The lowest band of a hard-walled channel in a stepped magnetic field

H = −∂²/∂x² + (−i∂/∂y − A(x))² acts in the continuum strip, with ψ = 0 at x = 0 and ψ = 0 at x = 2. The field B = A′ is 0 for 0 < x < 1.5 and 1 for 1.5 < x < 2, and A(0) = 0. Enclose E, the bottom of the spectrum.

Bounds are rounded outwards (lower ones down, upper ones up), and the parabolas' minima are rounded down. Gaps come from the printed numbers.

Here A = 0 and x − 1.5 in turn. For ψ = e^(iky)f(x), the potential for f is (A − k)², with lowest level E(k). The commutator of the two velocities gives H ≥ B ≥ 0. Dropping the field altogether gives 2.467.

From above, take f = 2x − x² on 0 < x < 2.
x | ∫f² | ∫f′² | ∫Af² | ∫A²f²
0 to 1.5 | 153/160 | 3/2 | 0 | 0
1.5 to 2 | 53/480 | 7/6 | 29/1920 | 43/13440
The best k is ⟨A⟩ ≈ 0.0142, with energy 2.5000 + 0.0030 − 0.0002, so E ≤ 2.503.

A ranges from 0 to 0.5, and beyond those k the potential only rises. In between, E(k) − k² is a minimum of functions linear in k, so it's concave and lies above its chords. Fine step potentials bound E(k) at each node:
k | E(k) ≥ | parabola below E back to the last node (rounded) | its minimum
0 | 2.469 | – | –
0.5 | 2.707 | k² − 0.0240k + 2.4690 | 2.468 at 0.01
The weakest stretch, 0 to 0.5, gives E ≥ 2.468.

Finite elements at k = 0.012 give E ≤ 2.469682. With each E(k) bounded to five places:
nodes | weakest k | lower | gap/max abs(B) | seconds
2 | 0.01 | 2.469668 | 1.4e-5 | 0.05
With 2 nodes, the parabolas stay above the unrounded upper bound outside [0, 0.5], so any minimizing k lies there.

At k = 0.012, ⟨x⟩ ≈ 1.00, ⟨(A − k)²⟩ ≈ 0.00227 and E″ ≈ 2.0, and the regions hold 0.9095 and 0.0905 of the state (uncertified).